Gap between bands 1 and 2 in the continuum model of graphene twisted by 1.1°, with a sublattice mass

Write wave vectors in the basis of two unit moiré reciprocal vectors, the second 60° anticlockwise of the first, so that G has integer entries and K = (1/3, 1/3). In one valley and in meV, layer 1 has 330 σ·p + 30 σz with p = k + G + K, and layer 2 has 330 σ·p with p = k + G − K. Tunnelling from 2 to 1 is T = Σ (40 + 120 σ·n) exp(iq·r), over q = (−1/3, −1/3), (2/3, −1/3), (−1/3, 2/3), where n is q's direction turned anticlockwise by 90°. Number the bands in order as …, −1, 1, …, continuing from the bare cones. Bound Δ = min E₂(k) − max E₁(k).

Bounds, including those on ‖W‖ and |k| below, are rounded outwards (lower ones down, upper ones up). Percentages and bounds on Δ come from the printed numbers.

T is 40 times one sum of three phases on its diagonal, and 120 times two others off it, and the three sums' squared sizes add up to 9. So W, which is all of H but the kinetic term, has ‖W‖ ≤ 3√(40² + 120²) + 30 ≤ 410.

H has no lowest level, so a truncated matrix A gives no bound by itself. In the window |E| < 160, and for |k| ≤ 0.578, an omitted wave keeps a margin d = 330(|G ± K| − 0.578) − 410 − 160. If every d is positive, the omitted block of H − E has an inverse between ±1/d, even while W is being switched on. So by the Schur complement, with N states kept, bands 1 and 2 lie between levels N/2 + 1 and N/2 + 2 of A − R and the same levels of A + R, where R = Σ W|p⟩⟨p|W/d over the omitted states. A bound counts only if it falls inside the window. Where a coarse search puts the edges:

states | least d | E₁ at Γ, in A | certified | E₂ at (0, 1/12), in A | certified
24 | 330(√(7/3) − 0.578) − 570 ≈ −257 | 17.84 | no bound | 82.13 | no bound
48 | 330(√(13/3) − 0.578) − 570 ≈ −74 | 17.68 | no bound | 80.99 | no bound
108 | 330(√(25/3) − 0.578) − 570 ≈ 192 | 17.575 | [17.569, 17.582] | 81.007 | [81.001, 81.012]

In A, E₁ is too high with 24 or 48 states, and E₂ is too low with 48 states and too high with 24 states. Threefold rotations leave 1/3 of the zone, a polygon with corners Γ = (0, 0), M′ = (1/2, −1/2), M = (0, 1/2), K′ = (2/3, −1/3) and K = (1/3, 1/3).

k | bare cones | E₁ | E₂
Γ | 191, 191 | [17.5, 17.6] | [82.2, 82.3]
M′ | 95, 95 | [12.6, 12.8] | [126.6, 126.8]
K | 0, 191 | [11.8, 12.1] | [133.5, 133.9]
K′ | 0, 191 | [12.1, 12.3] | [132.4, 132.7]

A is affine in k. On a triangle, the top Ritz value of A + R in the centre's states up to band 1 is convex, and so greatest at a corner. Six triangles give E₁ ≤ 40.8:

corners | top Ritz value there
Γ, M, (1/6, 1/6) | 40.8, 28.0, 16.5
Γ, (1/3, −1/6), K | 37.4, 28.0, 40.6
Γ, M′, (1/3, −1/6) | 40.8, 28.0, 16.5
(1/6, 1/6), M, K | 19.7, 19.1, 18.1
(1/3, −1/6), M′, K′ | 19.7, 19.1, 18.7
(1/3, −1/6), K′, K | 22.8, 27.0, 40.5

For E₂, add to A − R a large multiple of the projector on the centre's states up to band 1. By its rank, the least eigenvalue is still at most the level that bounds E₂. That is concave, and so least at a corner. Six triangles give E₂ ≥ 53.2:

corners | least eigenvalue there
Γ, M, (1/6, 1/6) | 53.9, 113.3, 96.2
Γ, (1/3, −1/6), K | 53.2, 80.5, 111.4
Γ, M′, (1/3, −1/6) | 54.0, 113.3, 96.0
(1/6, 1/6), M, K | 95.2, 119.0, 129.5
(1/3, −1/6), M′, K′ | 95.1, 118.9, 128.2
(1/3, −1/6), K′, K | 89.1, 118.3, 104.6

Conversely, E₁ ≥ 17.569 at Γ and E₂ ≤ 80.70 at (1/16, 0), found by the bisection below, so Δ ≤ 63.131. The slack is the distance to that, as a share of its size. Now bisect the worst cell repeatedly, each half keeping its parent's bound if that is better.

triangles | max E₁ ≤ | min E₂ ≥ | Δ ≥ | slack | time
6 + 6 | 40.8 | 53.2 | 12.4 | 80% | 0.2 s
24 + 24 | 21.6 | 78.6 | 57.0 | 9.7% | 1.1 s
100 + 100 | 17.62 | 80.60 | 62.98 | 0.24% | 4.7 s

So 62.98 ≤ Δ ≤ 63.131 meV. Discarding the cells whose bounds rule them out puts the minimum within 0.096 of (1/16, 0), up to symmetry.